Relaxation rate of the Fredrickson–Andersen chain with a softened constraint

In equilibrium the sites of an infinite chain independently hold 0 or 1, with probabilities 1/9 and 8/9. Site i is redrawn at rate 1 if at least one of the sets {i − 1} and {i + 1} holds only 1's, and at rate 1/100 otherwise. Bound the generator's gap Δ.

All bounds are rounded outwards (lower ones down, upper ones up). The percentage width comes from the printed bounds, as does the percentage after “at least”, which is rounded down.

Minus the generator is H = Σhᵢ, where hᵢ = g(1 − average over site i), and the rate g depends on the context, which is written with a dot for that site. Comparison with independent sites gives Δ ≥ 1/100.

On 2 free sites (in parentheses) between fixed ones, the nonzero blocks of H are
0(00,01,10,11)0: [[16,−8,−8,0], [−1,801,0,−800], [−1,0,801,−800], [0,−100,−100,200]]/900, characteristic polynomial x(100x − 89)(100x² − 113x + 2), eigenvalues 0, 0.0180, 89/100, 1.11
0(00,01,10,11)1 (and 1 more with this spectrum): [[808,−800,−8,0], [−100,900,0,−800], [−1,0,801,−800], [0,−100,−100,200]]/900, characteristic polynomial x(x − 1)(100x² − 201x + 90), eigenvalues 0, 0.673, 1, 1.34
1(00,01,10,11)1: [[16,−8,−8,0], [−1,9,0,−8], [−1,0,9,−8], [0,−1,−1,2]]/9, eigenvalues 0, 1 (×2), 2

On 3 free sites, the slowest blocks of H are
0(000,001,010,011,100,101,110,111)0: [[24,−8,−8,0,−8,0,0,0], [−1,809,0,−800,0,−8,0,0], [−1,0,1601,−800,0,0,−800,0], [0,−100,−100,1000,0,0,0,−800], [−1,0,0,0,809,−8,−800,0], [0,−1,0,0,−1,802,0,−800], [0,0,−100,0,−100,0,1000,−800], [0,0,0,−100,0,−100,−100,300]]/900, eigenvalues 0, 0.0267, 0.673, 0.692, 0.997, …
0(000,001,010,011,100,101,110,111)1 (and 1 more with this spectrum): [[816,−800,−8,0,−8,0,0,0], [−100,908,0,−800,0,−8,0,0], [−1,0,1601,−800,0,0,−800,0], [0,−100,−100,1000,0,0,0,−800], [−1,0,0,0,1601,−800,−800,0], [0,−1,0,0,−100,901,0,−800], [0,0,−100,0,−100,0,1000,−800], [0,0,0,−100,0,−100,−100,300]]/900, eigenvalues 0, 0.564, 0.925, 1, 1.08, …

A short certificate, checked exactly, is M = 0.5{h₁,h₂} + 0.5{h₂,h₃} + {h₁,h₃} + ΣᵢΣ_P aᵢ(P) g(P) Pᵢ ≥ 0, where h = Σg(P) P, with one projector P for each context:
context | g | a₁, a₂, a₃ | g − Σa
0·0 | 1/100 | −0.3, 0.6, −0.33 | 0.04
0·1 | 1 | 0.59, 0.3, 0.07 | 0.04
1·0 | 1 | 0.1, 0.3, 0.56 | 0.04
1·1 | 1 | 0.1, 0.8, 0.06 | 0.04
The anticommutators have total weight 1 at each distance up to 2, as in H², and farther terms commute and have products ≥ 0. So the translates of M add up to at most H² − 0.04H, and Δ ≥ 0.04.

Upper bounds. A test function Σₓe^(ikx)uₓ gives Δ ≤ f/S, its Dirichlet form over its variance, per site. Below, [w] is 1 where the string w occurs and 0 elsewhere. For u = [101] at k = π, f sums probability × rate × |change|² over one direction of each move that contributes: 00(1→0)01 64/59049 × 1/900 × 1; 10(1→0)00 64/59049 × 1/900 × 1; 10(1→0)01 512/59049 × 1/900 × 4; 10(1→0)1 512/6561 × 1/9 × 1; 1(1→0)01 512/6561 × 1/9 × 1; 1(1→0)1 512/729 × 1/9 × 1. S is the Fourier sum of the covariances at all distances, and both come from unrounded values. The best few distinct bounds from each length of string, with k the best multiple of π/2 or π/3 for each u:
u | mean | covariance at distance 0, 1, … | k | S | f | Δ ≤
[0] | 1/9 | 8/81 | 0 | 8/81 | 1778/18225 | 889/900
[01] | 8/81 | 584/6561, −64/6561 | π | 712/6561 | 0.117 | 1.08
[11] | 64/81 | 1088/6561, 512/6561 | 0 | 704/2187 | 2176/6561 | 34/33
[101] | 64/729 | 0.0801, −0.00771, 0.000963 | π | 0.0974 | 0.0954 | 0.980
[111] | 512/729 | 0.209, 0.131, 0.0617 | 0 | 315904/531441 | 337408/531441 | 659/617
[1111] | 4096/6561 | 0.235, 0.165, 0.104, 0.0487 | 0 | 0.869 | 0.964 | 1.11
[11111] | 0.555 | 0.247, 0.185, 0.131, 0.0818, … | 0 | 1.12 | 1.29 | 1.16
[111111] | 0.493 | 0.250, 0.195, 0.146, 0.103, … | 0 | 1.33 | 1.59 | 1.20
Optimizing u on 2, 3, 7, 9 sites (2, 4, 64, 256 parameters, 0.6 s) gives Δ ≤ 0.981, 0.942, 0.869, 0.857 at k = 0.

Lower bounds. Let εₘ be the least nonzero level of m consecutive terms with the worst fixed boundary. Terms more than 1 apart commute, so their products are ≥ 0, and ‖h‖ ≤ 1. Squaring the block and adding its translates, as Knabe did, then gives Δ ≥ (mεₘ − 1)/(m − 1), which no length below makes positive. Gosset and Mozgunov's weights j(m + 1 − j) on the terms give (75/77)(ε₈ − 1/15) at m = 8. More flexibly, a semidefinite program makes Σᵢⱼhᵢhⱼ/(m − |i − j|) − γΣhᵢ/m + Y⊗1 − 1⊗Y ≥ 0 on the block, where Y acts on the excited states of m − 1 terms, within each class of strings that they connect. Over all translates Y cancels and only distant products are missing, so H² ≥ γH and Δ ≥ γ.
m | largest matrix | εₘ ≥ | that boundary | Gosset–Mozgunov | unknowns in Y | γ | seconds
2 | 4 | 0.0179 | 0…0 | none | 4 | 0.0257 | 0.02
3 | 8 | 0.0266 | 0…0 | none | 24 | 0.0442 | 0.03
4 | 16 | 0.0355 | 0…0 | none | 112 | 0.0621 | 0.04
5 | 32 | 0.0443 | 0…0 | none | 480 | 0.0799 | 0.2
6 | 64 | 0.0532 | 0…0 | none | 1984 | 0.0977 | 2
7 | 128 | 0.0621 | 0…0 | none | 8064 | 0.115 | 73
8 | 256 | 0.0710 | 0…0 | 0.00422 | – | not run | 0.1

What mattered at m = 6. Each version of that inequality is limited by a worst block state (uncertified), whose products at distance 0, 1, … add up to about the best γ, in units of its energy.
version | % of its energy in the leading contexts | products by distance | γ
Y = 0 | 0·0: 100, the rest: <1 | 0.0121, 0.0138, 0.0181, 0.0178, 0.0177, 0.0176 | 0.0971
no products beyond distance 1 | 0·0: 100, the rest: <1 | 0.0123, 0.0135 | 0.0257
full | 0·0: 100, the rest: <1 | 0.0107, 0.0154, 0.0182, 0.0178, 0.0178, 0.0178 | 0.0977

So 0.115 ≤ Δ ≤ 0.857, a width of 87% of the upper bound. The level ε₈ ≤ 0.0711, with 12.5, 12.5, 12.5, 12.5, 12.5, 12.5, 12.5, 12.5% of its energy on successive terms, lies at least 38% below Δ: the ends put it inside the bulk gap.